Three charges in a plane: a moment bootstrap for the energy, and which identities to add

Particles 1, 2 and 3 move in the xy plane with masses 1, 1 and 4 and charges −1, −1 and 4, and their centre of mass is at rest. The distances of 1 and 2 from 3 are a and b, and from each other u. Throughout, ∇² stands for Σ∇ᵢ²/mᵢ and ∇f·∇g for Σ∇ᵢf·∇ᵢg/mᵢ, summed over the moving particles. E is the ground-state energy. In units with ħ = 1, in which the Coulomb energy of unit charges at unit distance is 1,
  H = −∇²/2 + V, with V = −4/a − 4/b + 1/u.
A large variational calculation gives E ≈ −44.2102 (computed), and the continuum starts at −25.6. The task is to prove a lower bound without a basis set.

Use Hylleraas's coordinates s = a + b, t = a − b and u. Let p = ab, and let c = (a² + b² − u²)/(2ab) be the cosine of the angle at 3. So V = 1/u − 4s/p, and the configurations are |t| ≤ u ≤ s. The lowest state is unique and has no nodes, so it is a function of s, t and u that is even in t. With Δ = ∇²,
  |∇s|² = 5/2 + c/2, |∇t|² = 5/2 − c/2, |∇u|² = 2, ∇s·∇t = 0, ∇s·∇u = s(1 − c)/u, ∇t·∇u = t(1 + c)/u, Δs = 5s/(4p), Δt = −5t/(4p), Δu = 2/u.

Let ψ be the lowest state, ⟨X⟩ the mean of X with weight |ψ|², and g = ∇ ln ψ. For any function f, ⟨f(H − E)⟩ = 0, which after integrating by parts reads
  ⟨f|g|²/2 + f(V − E) − Δf/4⟩ = 0.
For any vector field Y, integrating by parts gives
  ⟨Y·g + div Y/2⟩ = 0,
where div(h∇v) = ∇h·∇v + hΔv. Here Y and ∇f must stay bounded near the charges, have no jumps, and grow at most like a power, so that no boundary term is left. The bootstrap keeps a few of these identities, forgets that they come from a wave function, and allows any probability distribution of the configuration and of g that satisfies them. The bound is the lowest energy of any allowed distribution. An identity that this distribution already satisfies can't improve it alone. One that it violates may not either, if other distributions tie with it. To prove a bound, add the identities with multipliers, so that f and Y become sums, and κ multiplies the virial theorem, ⟨|g|²/2 − V′/2⟩ = 0, where V′ is the derivative of V with respect to a dilation, which multiplies each term by its degree in length. Completing the square in g gives
  ⟨f(V − E) − κV′/2 − Δf/4 + div Y/2 − |Y|²/(2(f + κ))⟩ ≤ 0, provided that f ≥ 0 and f + κ ≥ 0.
So if the function in these brackets is nowhere negative with E₀ in place of E, then (E − E₀)⟨f⟩ ≥ 0, and E ≥ E₀. “Proved” means that this was verified rigorously for all configurations by Bernstein subdivision. Proved bounds are rounded down, and the gaps and their percentages come from the bounds and E as printed. Limits are for ε → 0⁺, and a vanishing probability can still add to a mean that is large there. The distributions are rounded, so they meet even the kept identities only to within about 3% of their terms.

Each round scans a list of 25 simple identities for single additions, taking each f with its matching Y. It also looks for groups, by adding all the identities up to some degree and, if they gain, dropping the least useful in turn. It sets aside additions that gain too little, are numerically doubtful, or would bring more than 8 new identities or 20 in all. Of the rest it keeps the one with the largest estimate of ln(old gap/new gap)/(n + 1), even if another has a better bound. Here n is the number of identities added, and the gap is to the computed E. Any other additions shown are picked afterwards, and only if their bounds are worse and don't nearly tie. The tests on the distributions also come afterwards, and play no part in the choice.

Start with (1) and (2):
  (1) f = 1: ⟨|g|²⟩/2 + ⟨1/u⟩ − 4⟨s/p⟩ − E = 0.
  (2) Y = ∇s: ⟨∇s·g⟩ + 5⟨s/p⟩/8 = 0.
With f = 1 and Y = 6.4∇s, E ≥ −61.5 is proved, which leaves a gap of 17 to the computed E.
The allowed distribution with the lowest energy is about this one (computed), which no wave function has:
  probability 1 at s = 2/ε, t = 1/ε, u = 1/ε (both far away, in line on the same side of 3), with g = −6.4∇s
  probability 15ε at s = 0.2 + ε, t = 0.2, u = 0.2 (particle 2 at 3, in line on the same side of 3), with g = −6.4∇s

Round 1. Some of the candidate identities, tested on this distribution with E = −61.5:
  (3) The virial theorem, from ⟨[H, G]⟩ = 0 for the generator G of dilations: ⟨|g|²⟩/2 + ⟨1/u⟩/2 − 2⟨s/p⟩ = 0.
    Here the left side is 61.4 + 0 − 60.0 ≈ 1.4.
  (4) f = u: ⟨u|g|²⟩/2 − ⟨1/u⟩/2 + 1 − 4⟨su/p⟩ − E⟨u⟩ = 0.
    Here the left side tends to +∞.
  (5) Y = u∇s: ⟨u∇s·g⟩ + ⟨s(1 − c)/u⟩/2 + 5⟨su/p⟩/8 = 0.
    Here the left side tends to −∞.
  (6) Y = u∇u: ⟨u∇u·g⟩ + 2 = 0.
    Here the left side is 0 + 2.00 ≈ 2.00.
  (7) Y = t∇t: ⟨t∇t·g⟩ + ⟨5 − c⟩/4 − 5⟨t²/p⟩/8 = 0.
    Here the left side is 0 + 1.00 − 4.58 ≈ −3.58.
  (8) f = s: ⟨s|g|²⟩/2 + ⟨s/u⟩ − 5⟨s/p⟩/16 − 4⟨s²/p⟩ − E⟨s⟩ = 0.
    Here the left side tends to +∞.
  (9) Y = s∇s: ⟨s∇s·g⟩ + ⟨5 + c⟩/4 + 5⟨s²/p⟩/8 = 0.
    Here the left side tends to −∞.
  (10) Y = s∇u: ⟨s∇u·g⟩ + ⟨s(3 − c)/u⟩/2 = 0.
    Here the left side is 0 + 2.00 ≈ 2.00.
  (11) Y = ∇u: ⟨∇u·g⟩ + ⟨1/u⟩ = 0.
    Here the left side is 0 + 0 ≈ 0.00.
Adding identities to those kept so far would give (computed):
  (3): no gain (meaning under about 1% of what is left to gain)
  (4) and (5): no gain
  (3), (6), (7), (8), (9) and (10): E ≥ −46.1
  (11): no gain
Keep (3), (6), (7), (8), (9) and (10). Leaving one of them out would give, for example (computed):
  (6), (7), (8), (9) and (10) alone: E ≥ −48.6
  (3), (6), (7), (8) and (9) alone: E ≥ −46.9
With f = 1 + 18.3s, Y = (25.2 + 100s)∇s − 18t∇t + (39u − 18s)∇u and κ = 3, E ≥ −46.22 is proved, which leaves a gap of 2.0.
The allowed distribution with the lowest energy is about this one (computed), which no wave function has:
  probability 0.55 at s = 0.28, t = 0.132, u = 0.28 (in line on opposite sides of 3), with g = −5.83∇s + 0.26∇t − 0.64∇u
  probability 0.45 at s = 0.394, t = 0.269, u = 0.269 (in line on the same side of 3), with g = −5.76∇s + 0.43∇t − 0.3∇u
  probability 2.7ε² at s = ε + ε², t = ε, u = ε (both at 3, in line on the same side of 3), with g = −6.3∇s
  probability 0.22ε² at s = 1/ε + ε, t = 0, u = ε (particles 1 and 2 together, both far away), with g = −5.46∇s + 0.98∇u

Round 2. Some of the candidate identities, tested on this distribution with E = −46.22:
  (11) as above.
    Here the left side is −7.00 + 3.64 ≈ −3.36.
  (4) as above.
    Here the left side is 12.5 − 1.8 + 1.0 − 20.5 + 12.7 ≈ 3.9.
  (5) as above.
    Here the left side is −4.08 + 0.55 + 3.21 ≈ −0.32.
  (12) f = su: ⟨su|g|²⟩/2 + ⟨s(c − 2)/u⟩/2 + ⟨s⟩ − 5⟨su/p⟩/16 − 4⟨s²u/p⟩ − E⟨su⟩ = 0.
    Here the left side is 4.18 − 1.26 + 0.33 − 1.60 − 6.80 + 4.20 ≈ −0.95.
  (13) Y = su∇s: ⟨su∇s·g⟩ + ⟨s²(1 − c)/u⟩/2 + ⟨u(5 + c)⟩/4 + 5⟨s²u/p⟩/8 = 0.
    Here the left side is −1.38 + 0.15 + 0.34 + 1.06 ≈ 0.17.
  (14) f = t²: ⟨t²|g|²⟩/2 + ⟨c − 5⟩/4 + ⟨t²/u⟩ + 5⟨t²/p⟩/8 − 4⟨st²/p⟩ − E⟨t²⟩ = 0.
    Here the left side is 2.02 − 1.28 + 0.16 + 1.38 − 3.18 + 1.95 ≈ 1.05.
  (15) Y = t²∇s: ⟨t²∇s·g⟩ + 5⟨st²/p⟩/8 = 0.
    Here the left side is −0.687 + 0.497 ≈ −0.190.
Adding identities to those kept so far would give (computed):
  (4), (5) and (11): E ≥ −45.19
  (12) and (13): no gain
  (14) and (15): no gain
  (11): E ≥ −45.70
Keep (4), (5) and (11). Leaving one of them out would give, for example (computed):
  (4) and (11) alone: E ≥ −45.70
With f = 1 + 25.051s + 18.3u, Y = (36.7 + 136s + 100u)∇s − 41.5t∇t + (5.5 − 25s + 76u)∇u and κ = 5.3, E ≥ −45.22 is proved, which leaves a gap of 1.0.

Round 3. Some of the candidate identities:
  (16) f = u²: ⟨u²|g|²⟩/2 − 2 + ⟨u⟩ − 4⟨su²/p⟩ − E⟨u²⟩ = 0.
  (17) Y = u²∇s: ⟨u²∇s·g⟩ + ⟨s(1 − c)⟩ + 5⟨su²/p⟩/8 = 0.
  (18) Y = u²∇u: ⟨u²∇u·g⟩ + 3⟨u⟩ = 0.
  (19) Y = tu∇t: ⟨tu∇t·g⟩ + ⟨t²(1 + c)/u⟩/2 + ⟨u(5 − c)⟩/4 − 5⟨t²u/p⟩/8 = 0.
  (20) Y = su∇u: ⟨su∇u·g⟩ + ⟨s(5 − c)⟩/2 = 0.
  (21) Y = st∇t: ⟨st∇t·g⟩ + ⟨s(5 − c)⟩/4 − 5⟨st²/p⟩/8 = 0.
Adding identities to those kept so far would give (computed):
  (12), (13), (16), (17), (18), (19), (20) and (21): E ≥ −44.53
  (12) and (13): no gain
  (14) and (15): no gain
Keep (12), (13), (16), (17), (18), (19), (20) and (21). Leaving one of them out would give, for example (computed):
  (12), (13), (16), (17), (18), (19) and (20) alone: E ≥ −44.78
With f = 1 + 149.17s + 37.754u + 196su − 186.8205u², Y = (183.5 + 830s + 299.5123u + 1000su − 951.6u²)∇s + (−163t − 500st + 480tu)∇t + (2 − 50s + 172.7u + 270su − 265.397u²)∇u and κ = 32, E ≥ −44.54 is proved, which leaves a gap of 0.33.
One more round was tried, but did not end in a better proved bound.

With 19 identities, the gap is 1.9% of the first one, and 1.8% of the binding energy.